Ground state of 4 logarithmic charges on the interval (0, 1) beside 2 fixed charges

4 classical unit charges move on the interval (0, 1), with the pair energy −ln|x − x′|. Each also has the energy U(x) = −(3/2) ln|x| − 3 ln|x − 1|, from a charge 3/2 fixed at 0 and a charge 3 fixed at 1. Find the lowest energy E₀, and how close small clusters come to it from below.

Bounds are rounded outwards (lower ones down, upper ones up). Gaps come from the printed bounds.

With the order fixed, every term is convex, so the energy lies above its tangent plane and a stationary point is that sector's minimum. Following Stieltjes, let y = Π(x − x_i). The force on x_i from the other mobile charges is y″/(2y′), and must equal U′ = −(3/2)/x − 3/(x − 1). So (x² − x)y″ + (9x − 3)y′ vanishes at all 4 zeros of y, and is a multiple of y. The leading power fixes the factor as 48.

The operator acts as x ↦ 9x − 3, x² ↦ 20x² − 8x, x³ ↦ 33x³ − 15x², x⁴ ↦ 48x⁴ − 24x³. Matching powers from the top, each coefficient is the one before times −8/5, −15/28, −8/39, −1/16, so y is proportional to the shifted Jacobi polynomial 455x⁴ − 728x³ + 390x² − 80x + 5, with zeros at 0.111, 0.281, 0.493, 0.715.

The energy needs only symmetric functions. The discriminant Π(x_i − x_j)² is 2¹⁰·3³·5⁻⁴·7⁻⁴·13⁻⁴, while |y(0)| = 7⁻¹·13⁻¹ and |y(1)| = 2·3·5⁻¹·13⁻¹. So
E₀ = −8 ln 2 − 4.5 ln 3 + 5 ln 5 + 3.5 ln 7 + 6.5 ln 13,
which lies between 21.041113 and 21.041114.

Cluster bounds, for comparison. Averaging over all subsets of m charges, E is 12/(m(m − 1)) times the mean energy of a subset in the weaker field tU, with t = (m − 1)/3. The same equation gives a subset's minimum. The last column is the gap per pair, relative to the unit coupling.
m | t | polynomial | best positions | minimum | factor | lower bound | gap
2 | 1/3 | 10x² − 8x + 1 | 0.155, 0.645 | 3.06882 | 6 | 18.412 | 44%
3 | 2/3 | 30x³ − 36x² + 12x − 1 | 0.126, 0.383, 0.691 | 10.09202 | 2 | 20.184 | 14%